Delsarte–Yudin bounds for 162 particles on the sphere S² with the inverse-cube repulsion 1/r³

N = 162 classical particles lie on the unit sphere in ℝ³, and r is the chord between two. The energy E sums 1/r³ over all 13041 pairs, and E₀ is its minimum.

Bounds are rounded outwards (lower ones down, upper ones up). Gaps come from the printed bounds.

With t = x·y = 1 − r²/2, a pair has f(t) = 1/(2 − 2t)^(3/2). The zonal polynomials of S² are P₁ = t, P₂ = (3t² − 1)/2, P₃ = (5t³ − 3t)/2, P₄ = (35t⁴ − 30t² + 3)/8, P₅ = (63t⁵ − 70t³ + 15t)/8, P₆ = (231t⁶ − 315t⁴ + 105t² − 5)/16, … By the addition theorem, each structure factor S_k = 1 + (1/81) Σ_pairs P_k(t) is a sum of squares. For h = Σ c_k P_k,
E = 13122 c₀ − 81 h(1) + Σ_pairs (f − h) + 81 Σ_(k≥1) c_k S_k,
so E₀ ≥ 13122 c₀ − 81 h(1) if h ≤ f and c₁, c₂, … ≥ 0.

Where should h touch f? The uniform moments are ⟨t^j⟩ = 0, 1/3, 0, 1/5, 0, 1/7, 0, 1/9, 0, … If S₁ to S_m vanished, a particle's 161 partners would have Σ t^j = 162⟨t^j⟩ − 1 = −1, 53, −1, 157/5, −1, 155/7, −1, 17, −1, … up to j = m. Rule m, the Gauss or Radau quadrature for these sums, puts w partners at each root t of a polynomial. As f's derivatives are nonnegative, its Hermite interpolant there is an h ≤ f. Each has c_k ≥ 0, and proves E₀ ≥ 81 Σ w f. The last column is the rule's own 1 + Σ w P_(m+1)(t), which no real configuration can make negative. The table skips some m, and its entries are calculated from the unrounded t and w.
m | polynomial | t (w) | f(t) | lower bound | S_(m+1)
1 | 161t + 1 | −0.006 (161) | 0.3503 | 4568 | −79
2 | (t + 1)(40t − 13) | −1 (40.25), 13/40 (120.75) | 0.1250, 0.6375 | 6643 | −88
3 | 79t² + t − 26 | −0.580 (80.48), 0.567 (80.52) | 0.1780, 1.243 | 9264 | −61
4 | (t + 1)(65t² − 25t − 13) | −1 (17.88), −0.295 (82.49), 0.679 (60.63) | 0.1250, 0.2400, 1.945 | 11337 | −65
5 | 255t³ + 5t² − 151t − 1 | −0.776 (44.7), −0.007 (71.53), 0.763 (44.77) | 0.1494, 0.3501, 3.066 | 13689 | −51
7 | 2555t⁴ + 70t³ − 2160t² − 30t + 213 | −0.862 (27.98), −0.345 (52.45), 0.331 (52.46), 0.849 (28.1) | 0.1391, 0.2268, 0.6456, 6.006 | 17692 | −44
15 | degree 8 | −0.961 (8.11), −0.799 (17.81), …, 0.509 (25.16), 0.778 (17.93), 0.943 (8.72) | 0.1288, 0.1465, …, 1.028, 3.382, 26.31 | 28018 | −29
22 | degree 12 | −1 (1.07), −0.952 (6.46), …, 0.695 (14.55), 0.851 (10.61), 0.955 (6.08) | 0.1250, 0.1296, …, 2.102, 6.173, 37.01 | 30042 | −6.1
23 | degree 12 | −0.984 (3.25), −0.918 (7.48), …, 0.698 (14.34), 0.852 (10.53), 0.955 (6.07) | 0.1265, 0.1331, …, 2.127, 6.210, 37.08 | 30050 | 11
At m = 24, the rule has a root outside (−1, 1). Rule 23 has S₂₅ = 26, S₂₆ = −12, S₂₇ = −7.7, S₂₈ = 3.1, S₂₉ = −3.3.

For an explicit h of degree 5, round the nodes to −0.8, −0.8, 0, 0, 0.8, 0.8 (doubled where h is tangent). Calculated unrounded and shown to 5 decimals, f's divided differences are
order 0: 0.1464, 0.1464, 0.35355, 0.35355, 3.95285, 3.95285
order 1: 0.122, 0.25894, 0.53033, 4.49912, 29.64635
order 2: 0.17117, 0.33924, 4.96098, 31.43404
order 3: 0.21008, 2.88859, 33.09133
order 4: 1.67407, 18.87671
order 5: 10.75165
h = 0.1464 + 0.122(t + 0.8) + 0.17117(t + 0.8)² + 0.21008(t + 0.8)²t + 1.67407(t + 0.8)²t² + 10.75165(t + 0.8)²t²(t − 0.8)
= 0.35355 + 0.53033t − 3.92614t² − 3.99247t³ + 10.27539t⁴ + 10.75165t⁵
= 1.09992 + 2.7427 P₁ + 3.25423 P₂ + 3.18153 P₃ + 2.34866 P₄ + 1.36529 P₅.
Here f − h = (t + 0.8)²t²(t − 0.8)² f⁽⁶⁾(ξ)/720 ≥ 0, h(1) = 13.9923 and E₀ ≥ 13299.

Rule 23 violates S₂₆ ≥ 0. Linear programs go further, with h ≤ f proved in interval arithmetic.
degree | k > 23 held at S_k ≈ 0 | nearest shells t (w) with w ≥ 0.01, uncertified | lower bound | next S_k ≤ −0.002 (k ≤ 56) | seconds
26 | 26 | 0.698 (14.31), 0.852 (10.53), 0.955 (6.07) | 30050 | S₂₇ = −19 | 0.2
27 | 26, 27 | 0.699 (14.23), 0.852 (10.5), 0.955 (6.06) | 30052 | S₂₈ = −18 | 0.2
28 | 26, 27, 28 | 0.7 (14.08), 0.852 (10.47), 0.955 (6.06) | 30054 | S₂₉ = −17 | 0.2
29 | 26, 27, 28, 29 | 0.702 (13.75), 0.853 (10.41), 0.955 (6.05) | 30058 | S₃₀ = −16 | 0.1
56 | 25, 26, 27, 28, 29, 30, 31, 32, 33, 34, 35, 36, 37, 38, 39, 40, 43, 44, 45, 46, 47, 50, 51, 52, 53, 54, 55, 56 | 0.826 (5.66), 0.869 (5.71), 0.956 (5.91) | 30109 | – | 0.5

The best of 1000 numerical descents has, numerically, the point group D3, 27 kinds of site and the Delaunay coordinations 5 (×12), 6 (×150), with t from −1 to 0.962. Its verified energy gives 30109 ≤ E₀ ≤ 30254. Relative to the upper bound, the gap is 85% at degree 1, 78% at 2, 69% at 3, 63% at 4, 55% at 5, 42% at 7, 7.4% at 15, 0.70% at 22, 0.67% at 23, 0.67% at 26, 0.67% at 27, 0.66% at 28, 0.65% at 29 and 0.48% at 56.

Of the remaining gap of 145, Σ (f − h) supplies 53.0% (all shares are uncertified, and from unrounded values). Here the trial's pairs are assigned to the relaxed optimum's nearest shell in t, for the first 7 of 26:
r | partners, relaxed | partners, trial | share of gap
0.298 | 5.91 | 5.93 | 49.5%
0.512 | 5.71 | 6.07 | 2.8%
0.589 | 5.66 | 5.41 | 0.4%
0.771 | 10.7 | 10.89 | 0.3%
0.868 | 5.29 | 5.7 | under 0.1%
1.002 | 9.68 | 6.37 | under 0.1%
1.045 | 5.56 | 8.7 | under 0.1%
The S_k supply 47.0%, with 25.6% from those that the next table leaves out. Forbidding P_k at degree 56 adds the last column to the relative gap. A 0 means zero within the solvers' tolerance.
k | c_k | relaxed S_k | trial S_k | share of gap | loss
1 | 9.27 | 0 | 0 | 0% | 92%
2 | 13.4 | 0 | 1.7×10⁻⁵ | under 0.1% | 81%
18 | 1.49 | 0 | 0.039 | 3.3% | 2.7%
21 | 0.213 | 0 | 0.12 | 1.4% | 0.45%
22 | 0.0615 | 0 | 0.60 | 2.1% | 0.068%
23 | 0 | 5.2 | 9.6 | 0% | 0
24 | 0 | 15 | 6.2 | 0% | 0
25 | 0.0365 | 0 | 0.45 | 0.9% | 0.025%
26 | 0.0888 | 0 | 1.8 | 9.2% | 0.11%
28 | 0.183 | 0 | 0.44 | 4.5% | 0.11%

No slack term can exceed the gap, so a ground state has every r ≥ 0.15 (by interval bounds on the last f − h; the trial's least is 0.274) and S₁ ≤ 145/(81c₁) ≤ 0.20, or |Σx| ≤ 5.7.